An acceptor in a spherical valence band under uniaxial strain

The Luttinger parameters are γ₁ = 1 and γ₂ = γ₃ = 0.2. With spin-3/2 matrices J, in effective atomic units, H = 0.75p² − 0.2(p·J)² − 0.25J_z² − 1/r. Enclose E, the lowest level with F_z = L_z + J_z = 1/2 and even parity, in the 3D continuum.

Bounds are rounded outwards (lower ones down, upper ones up). Gaps and percentages come from the printed numbers.

The bands' inverse masses are 0.6 and 1.4. At p = 0 the states J_z = 3/2, 1/2, −1/2, −3/2 have energies −0.5625, −0.0625, −0.0625 and −0.5625, so the lowest edge is E₀ = −0.5625. The kinetic energy is ½p·Gp for a 12×12 matrix G, whose symmetric choice has eigenvalues 0.2 (×4), 1.2 (×6) and 2 (×2). The momenta commute, so 0.4iε_abc J_c can be added to G_ab for free, which makes them 0.6 (×10) and 3 (×2).

The kinetic energy is at least 0.3p², and the sector's lowest Coulomb level has n = 1, so E ≥ −1/(2·0.6·1²) − 0.5625 ≥ −1.3959. From above, the trial function e^(−λr) with nℓ, m, spin = 1s, 0, 1/2 has ⟨H⟩ = 0.5λ² − λ − 0.0625, and λ = 1 gives E ≤ −0.5625.

To prove E ≥ ε, show that H − ε has no negative eigenvalue. For a share t of the kinetic energy, write H − ε = [t(p² + λ²)/2 − 1/r] + W. The bracket is diagonal in the Sturmians, which are Coulomb functions with the common exponent λ and ⟨1/r⟩ = 1. Its entries are tλn − 1, with n = radial nodes + ℓ + 1, so only the first few are negative. W is a sum of squares ‖Xψ‖². Projecting each Xψ on a few Sturmians can only lower it, and leaves a finite matrix (Bazley–Fox).

Take t = 0.59, λ = 1.45 and ε = −1.1828, so that W = ½p·(G − 0.59)p + diag(0.0000625, 0.5000625, 0.5000625, 0.0000625). Drop the last term, which is positive. Let c₁ to c₇ be ψ's coefficients on (nℓ, m, spin) = (1s, 0, 1/2), (2s, 0, 1/2), (3s, 0, 1/2), (3d, 2, −3/2), (3d, 1, −1/2), (3d, 0, 1/2), (3d, −1, 3/2). The bracket is nonnegative on all others, and on these it gives
  −0.1445c₁² + 0.711c₂² + 1.5665c₃² + 1.5665c₄² + 1.5665c₅² + 1.5665c₆² + 1.5665c₇².
Projected on n ≤ 2, the term in p·(G − t)p adds
  0.2229(c₁ − (√3/3)c₃ + (80√3/123)c₄ − (40√6/123)c₆ + (80√3/123)c₇)²
  + 0.5943(c₄ − 0.8452c₅ + 0.6817c₆ − 0.4760c₇)²
  + 0.01773(c₅ − 0.7211c₆ + 0.6784c₇)²
  + 0.01542(c₆ − 0.5534c₇)²
  + 0.01175(c₇)².
The sum has the diagonal 0.0784, 0.711, 1.64, 2.44, 2.01, 2.01, 2.01. Eliminating c₇ down to c₁ gives the pivots 2.01, 1.93, 1.93, 2.31, 1.62, 0.711, 0.0049. With no negative pivots, E ≥ −1.1828.

Now every square is projected on n ≤ N + 1 and ℓ ≤ max ℓ + 1. The upper bound is Rayleigh–Ritz's on n ≤ N, with its own λ, and both are checked in interval arithmetic.
N | max ℓ | functions | λ | t | lower | upper | gap/binding | seconds, given λ
1 | 0 | 1 | 0.95 | 0.598 | −0.85 | −0.56 | 2.0 | 0.09
2 | 1 | 2 | 0.85 | 0.59 | −0.786 | −0.56 | 1.6 | 0.1
3 | 2 | 7 | 0.85 | 0.54 | −0.765 | −0.692 | 0.51 | 0.1
5 | 4 | 21 | 0.85 | 0.47 | −0.737 | −0.7029 | 0.24 | 0.1
7 | 5 | 39 | 0.6 | 0.59 | −0.722 | −0.7047 | 0.12 | 0.1
10 | 6 | 82 | 0.6 | 0.59 | −0.7118 | −0.70518 | 0.046 | 0.1
14 | 7 | 134 | 0.6 | 0.59 | −0.7080 | −0.70536 | 0.018 | 0.2
20 | 8 | 260 | 0.6 | 0.59 | −0.70638 | −0.70540 | 0.0069 | 0.3
28 | 10 | 468 | 0.6 | 0.59 | −0.70579 | −0.70540 | 0.0027 | 0.9
34 | 12 | 682 | 0.6 | 0.59 | −0.70563 | −0.70541 | 0.0015 | 2
The binding energy obeys 0.14291 ≤ E₀ − E ≤ 0.14313, and relative gaps use its lower end. The earlier lower bounds fall short of the best upper one by 483% (heaviest mass) and 334% (the worked projection).

Keeping only the lowest angular momenta, at N = 20 and the same λ, with t searched afresh:
max ℓ | its weight in ψ at N = 34 (uncertified) | lower | upper
0 | 0.7248 | −0.746 | −0.56
2 | 0.2725 | −0.7068 | −0.7044
4 | 0.0026 | −0.70639 | −0.70539
6 | 1.9e-5 | −0.70638 | −0.70540

The best Ritz function's moments (uncertified), with the first trial's in brackets, are ⟨1/r⟩ ≈ 1.02 (1.00), ⟨r⟩ ≈ 1.79 (1.50), ⟨p²⟩ ≈ 1.54 (1.00), ⟨J_z⟩ ≈ 0.450 (0.500) and ⟨J_z²⟩ ≈ 0.780 (0.250).

Other levels, bounded the same way:
sector | level | lower | upper | level − E ≥ | ≤
F_z = 3/2, even | 1 | −1.12917 | −1.12912 | −0.42376 | −0.42349
F_z = 3/2, odd | 1 | −0.72628 | −0.72627 | −0.02087 | −0.02064
F_z = 1/2, odd | 1 | −0.68887 | −0.68886 | 0.01654 | 0.01677

Varying the coefficient of J_z²:
coefficient of J_z² | E₀ | binding at least | at most
0 | 0 | 0.58540 | 0.58546
−0.125 | −9/32 | 0.35370 | 0.35382
−0.25 | −0.5625 | 0.14291 | 0.14313
−0.5 | −1.125 | 0.06254 | 0.06256
−1 | −2.25 | 0.06150 | 0.06152